Two electrons in a prolate quantum dot

Two electrons in a trap with frequencies 2.5, 2.5 and 1 have the relative Hamiltonian H = p² + ¼[6.25(x² + y²) + z²] + λ/r on ℝ³, in oscillator units, with λ = 6. E₁ ≤ E₂ ≤ … are its triplet levels that are even in z, with angular momentum 1 about that axis.

Bounds, including ρ, are rounded outwards (lower ones down, upper ones up). Gaps come from the printed numbers.

At λ = 0, the levels (i + ½) + 2.5(j + 1), with i even and j = 1, 3, …, begin with 5.5 at (0, 1), 7.5 at (2, 1), 9.5 at (4, 1), 10.5 at (0, 3), 11.5 at (6, 1) and 12.5 at (2, 3). The tangent 6/r ≥ 9/2.35 − 3r²/2.35³ takes 0.92465 off each squared trap frequency, leaving modes 0.2745 and 2.3077. So E₁ ≥ 8.582 from 3.8298 + 0.5 × 0.2745 + 2 × 2.3077 and E₂ ≥ 9.131 from 3.8298 + 2.5 × 0.2745 + 2 × 2.3077.

Trial functions are rᵏ Y(l, m = 1) exp(−0.4r²), with θ the angle from the z axis and |l| ≤ k ≤ D. H sends rᵏ to [l(l + 1) − k(k + 1)]rᵏ⁻² + λrᵏ⁻¹ + (1.6k + 2.4)rᵏ + (0.9225 − 1.3125 cos²θ)rᵏ⁺², and between l = 1, 3 and 5, cos²θ has diagonal 1/5, 7/15, 19/39 and couplings √(8/175) and √(40/693).

Levels rise with λ, and if Eₙ₊₁ ≥ ρ, a state with mean η < ρ and variance σ² proves Eₙ ≥ η − σ²/(ρ − η). So start from E₆ ≥ 12.5, and raise λ while the Ritz value of E₅ (D = 28) stays under that.
λ | Ritz values just below η | η − σ²/(ρ − η) | from here on
2.6 | 7.30, 8.75, 10.54, 12.08 | 12.4378 − (9.7×10⁻⁷)/(12.5 − 12.4378) | E₅ ≥ 12.437
3.2 | 7.67, 9.04, 10.78 | 12.4121 − (1.1×10⁻⁷)/(12.437 − 12.4121) | E₄ ≥ 12.412

At λ = 6, take ρ = 12.412. On the lowest three Ritz vectors, each negative eigenvalue μ of H − ρ against (H − ρ)² gives one of Lehmann's lower bounds ρ + 1/μ, from E₃ down. E₁'s gap is relative to its Coulomb shift 3.68.
D | functions | E₃ | E₂ | E₁ | σ² for E₁ | gap | time
4 | 6 | [9.70, 13.98] | [7.20, 11.57] | ≤ 9.483 | 0.90 | – | 7 ms
6 | 12 | [10.29, 12.97] | [9.11, 10.77] | ≤ 9.265 | 0.44 | – | 10 ms
8 | 20 | [10.48, 12.32] | [9.19, 10.50] | [−8.93, 9.20] | 0.14 | 493% | 10 ms
12 | 42 | [11.16, 11.91] | [10.347, 10.398] | [9.1813, 9.1834] | 0.0048 | 0.057% | 20 ms
16 | 72 | [11.835, 11.875] | [10.39305, 10.39375] | [9.183058, 9.183083] | 7.4×10⁻⁵ | 0.00068% | 40 ms
24 | 156 | [11.873090, 11.873105] | [10.39367850, 10.39367861] | [9.183078728, 9.183078731] | 6.0×10⁻⁹ | 8.2×10⁻⁸% | 0.11 s
Neither 7.5 nor 9.131 could have served as Temple's ρ for E₁. E₁'s trial state has weights 0.5150, 0.3736, 0.0941, 0.0151, 0.0019, 0.0002 in l = 1, 3, 5, 7, 9, 11, and under 0.0001 in each other l.